Ground-state bootstrap of two planar rotors with dipole-like coupling

The angles φⱼ have period 2π, and nⱼ = −i ∂/∂φⱼ has no cut-off. H = n₁² + n₂² + V, with
  V = −4.5 cos(φ₁ + φ₂) − 1.5 cos(φ₁ − φ₂).
Bound the ground energy E₀ on both sides.

Bounds are rounded outwards (lower ones down, upper ones up). Gaps and growth factors come from the printed numbers.

The ground state is invariant under (φ₁, φ₂) → (−φ₁, −φ₂), (φ₁, φ₂) → (φ₁ + π, φ₂ + π) and (φ₁, φ₂) → (φ₂, φ₁). For an angle θ, write i[H, θ] = 2κm with [θ, m] = i, and V′ = i[m, V]. The stationarity of m sin tθ is the recursion 2κt⟨m cos tθ m⟩ = ⟨V′ sin tθ⟩ − ½κt³⟨cos tθ⟩. For instance, at t = 1:
  θ = φ₁ + φ₂: κ = 2, m = 0.5n₁ + 0.5n₂, V′ = 4.5 sin(φ₁ + φ₂)
    ⟨m cos θ m⟩ = (9 − 4⟨cos(φ₁ + φ₂)⟩ − 9⟨cos(2φ₁ + 2φ₂)⟩)/16
  θ = φ₁ − φ₂: κ = 2, m = 0.5n₁ − 0.5n₂, V′ = 1.5 sin(φ₁ − φ₂)
    ⟨m cos θ m⟩ = (3 − 4⟨cos(φ₁ − φ₂)⟩ − 3⟨cos(2φ₁ − 2φ₂)⟩)/16

For a real periodic F, H is the local energy ε = (H exp F)/exp F plus a positive form in the operators ∂ⱼ − ∂ⱼF. Take
  F = 0.9 cos(φ₁ + φ₂) + 0.5 cos(φ₁ − φ₂)
  ∂₁F = −0.9 sin(φ₁ + φ₂) − 0.5 sin(φ₁ − φ₂)
  ∂₂F = −0.9 sin(φ₁ + φ₂) + 0.5 sin(φ₁ − φ₂)
  ε = −1.06 − 2.7 cos(φ₁ + φ₂) − 0.5 cos(φ₁ − φ₂) + 0.81 cos(2φ₁ + 2φ₂) + 0.25 cos(2φ₁ − 2φ₂)
A sum of squares proves ε ≥ −3.38, so E₀ ≥ −3.38. With more harmonics,
  F = 1.21 cos(φ₁ + φ₂) + 0.61 cos(φ₁ − φ₂) − 0.06 cos(2φ₁ + 2φ₂) − 0.03 cos(2φ₁ − 2φ₂)
  ε = −1.8542 − 1.7896 cos(φ₁ + φ₂) − 0.2068 cos(φ₁ − φ₂) + 0.9841 cos(2φ₁ + 2φ₂) + 0.1321 cos(2φ₁ − 2φ₂) − 0.2904 cos(3φ₁ + 3φ₂) − 0.0732 cos(3φ₁ − 3φ₂) + 0.0144 cos(4φ₁ + 4φ₂) + 0.0036 cos(4φ₁ − 4φ₂)
Now ε ≥ −3.12, so E₀ ≥ −3.12.

At level L, an operator O combines products of up to L of V's exponentials, and of up to L − 1 with one nⱼ. Every state has ⟨O†O⟩ ≥ 0, and the ground state is stationary and has ⟨O†[H, O]⟩ ≥ 0 too. The least and greatest ⟨H⟩ that they allow bound E₀, by exactly checked semidefinite duals. The gap is from the lower bound to the best trial energy, relative to the energy gained from V, −E₀ ≈ 2.98.

L | operators | lower, from ⟨O†O⟩ alone | lower | upper | gap | seconds
1 | 7 | −3.36 | −3.25 | none | 0.089 | 0.09
2 | 23 | −3.020 | −2.9892 | −2.27 | 0.0014 | 0.2
3 | 51 | −2.9909 | −2.984925 | −2.79 | 7.4×10⁻⁶ | 0.6

Trial states give E₀ ≤ −2.80 (a product state) and E₀ ≤ −2.984903 (all |nⱼ| ≤ 15). The bootstrap's upper bound can't pass about −2.934, the ground energy with n shifted by (0, 0.5), whose commutators are the same. With constraints left out at level 2:

restriction | lower | distance from the best trial energy grows by
no exponential multiplies an nⱼ | −3.049 | ×15
only multiples of one term's angle | −2.9892 | ×1.0
⟨O†[H, O]⟩ ≥ 0 only at level 1, stationarity kept | −3.019 | ×7.9
no product of two exponentials | −3.034 | ×11
no new operator uses φ₁ + φ₂ | −3.16 | ×41

The constraints bound other means too. The last two columns are uncertified.

mean of | certified at level 2, with ⟨H⟩ ≤ the trial energy | an optimum of ⟨O†O⟩ ≥ 0 at level 1 | product state
cos(φ₁ − φ₂) | [0.516, 0.565] | 0.60 | 0.71
cos(φ₁ + φ₂) | [0.7580, 0.7663] | 0.77 | 0.71
n₁² | [0.611, 0.652] | 0.50 | 0.73
n₁n₂ | [0.266, 0.306] | 0.21 | 0 within 10⁻⁴

Second-order perturbation theory gives −5.63, which is provably too low. The harmonic approximation min V + ½Σω, with min V ≈ −6 and ω ≈ 2.45, 4.24, gives −2.655, which is provably too high.